Closed-form bounds for 1,3,5-trivinylbenzene in the Hubbard model

The molecule is C₁₂H₁₂, with the SMILES C=Cc1cc(C=C)cc(C=C)c1. Its 12 carbons, numbered in that order, have one π orbital each, and the 12 bonds are 1–2–…–7, 8–9–10–11, 3–12, 5–8 and 9–12. The Hamiltonian is H = −t Σ hᵢⱼ + U Σ nᵢ↑nᵢ↓, where hᵢⱼ = Σσ (c†ᵢσ cⱼσ + h.c.) hops along a bond. Here t = 1 and U = 4, so energies are in units of t.

We bracket E₀, the lowest energy of this finite lattice model with 12 π electrons, from the bond graph and its spectrum. Working figures are rounded, while bounds come from interval arithmetic.

Bounds are rounded outwards (lower ones down, upper ones up), and working figures to the nearest. Gaps and percentages come from the printed bounds, and a percentage after “at least” is rounded down.

The graph is bipartite, with the six atoms 1, 3, 5, 7, 9 and 11 on one sublattice and six on the other, so by Lieb's theorem the ground state has spin 0. Its adjacency matrix A has no zero eigenvalues, and the eigenvalues are ±x, where y = x² solves y⁶ − 12y⁵ + 51y⁴ − 96y³ + 81y² − 30y + 4 = 0. So x = 2.288, 1.618 (twice), 0.874 and 0.618 (twice). Dropping the repulsion gives E₀ ≥ −2Σx ≥ −15.269.

At half filling the repulsion equals 2Σ(nᵢ − 1)². Give each atom all of its repulsion and half of each hop. Its d neighbours act as one orbital with hopping √d/2, so that star's lowest energy is 1 − √(1 + d). With three of degree 1, six of degree 2 and three of degree 3, E₀ ≥ −3×0.4143 − 6×0.7321 − 3×1.0000 = −8.6355.

Langer and Mattis's bound splits H − 12 by spin, into two copies of Tσ + Σsᵢ(nᵢσ − ½), where Tσ is one spin's hopping and sᵢ = 2nᵢ,−σ − 1 = ±1 is conserved. With s the diagonal matrix of those signs, each is at least −½tr√(A² + 1 − (As + sA)). Changing sign on one sublattice reverses only the last term, so by concavity it can be dropped:
E₀ ≥ 12 − tr√(A² + 1) ≈ 12 − 2(2.497 + 2×1.902 + 1.328 + 2×1.176) = −7.962, and the certified bound is E₀ ≥ −7.962.

Counting closed walks avoids the eigenvalues. From tr A² = 24, Jensen's inequality gives E₀ ≥ 12 − 12√(2 + 1) ≥ −8.785. The graph has 12 bonds, 15 two-bond paths, 18 three-bond paths, three three-armed stars and one 6-cycle, so tr A⁴ = 2×12 + 4×15 = 84 and tr A⁶ = 2×12 + 12×15 + 6×18 + 12×3 + 12×1 = 360. The Gauss rule with these moments of y = x² has nodes at the roots of 3y² − 16y + 11, 0.8107 and 4.5226, with weights 8.1553 and 3.8447. It can only overestimate √(y + 1), whose fourth derivative is negative, so E₀ ≥ −8.010, which recovers 94% of the 0.823 that Jensen lost.

For upper bounds, let the two spins fill the negative levels of −A with opposite staggered potentials ±Δ. At Δ = 1.6, with ω = √(x² + Δ²), each eigenvalue ±x contributes −x²/ω to the hopping energy and Δ/ω to the total staggered moment.

x | eigenvalues | ω | x²/ω | Δ/ω
2.288 | 2 | 2.792 | 1.875 | 0.573
1.618 | 4 | 2.276 | 1.150 | 0.703
0.874 | 2 | 1.823 | 0.419 | 0.878
0.618 | 4 | 1.715 | 0.223 | 0.933

The hopping energy is −10.080, and the moment per atom is m = 0.7872. Each atom's double occupancy is (1 − mᵢ²)/4, and uneven moments only lower the total, so this spin-density wave's repulsion is at most 12(1 − m²) ≈ 4.564, and E₀ ≤ −5.515. A self-consistent unrestricted determinant reaches −5.565, with |n↑ − n↓| = 0.87 (1, 7, 11), 0.78 (4, 8, 12), 0.77 (2, 6, 10) and 0.67 (3, 5, 9) on the atoms in brackets.

A product of singlets puts the six-electron ground state on the hexagon {3, 4, 5, 8, 9, 12} (at most −3.6687) and the two-electron one on 1–2, 6–7 and 10–11 (2 − √8 = −0.8284 each). The other three bonds average to zero, so E₀ ≤ −6.153.

With the product of singlets, −7.962 ≤ E₀ ≤ −6.153, a gap of 29% of that state's binding energy from separate atoms. A Lanczos vector over 853,776 determinants reaches −7.012, so at least 47% of that gap is on the upper side. Redoing the closed-form constructions at other U, with Δ retuned (to 0, the free determinant, for U ≤ 1), gives:

U | E₀ ≥ | ≤ spin-density wave | ≤ product of singlets | gap to the best of these
0.5 | −13.863 | −13.768 | −12.571 | 0.69%
1 | −12.638 | −12.268 | −11.285 | 3.0%
2 | −10.653 | −9.269 | −9.117 | 15%
8 | −5.107 | −2.932 | −3.464 | 47%
16 | −2.855 | −1.491 | −1.798 | 59%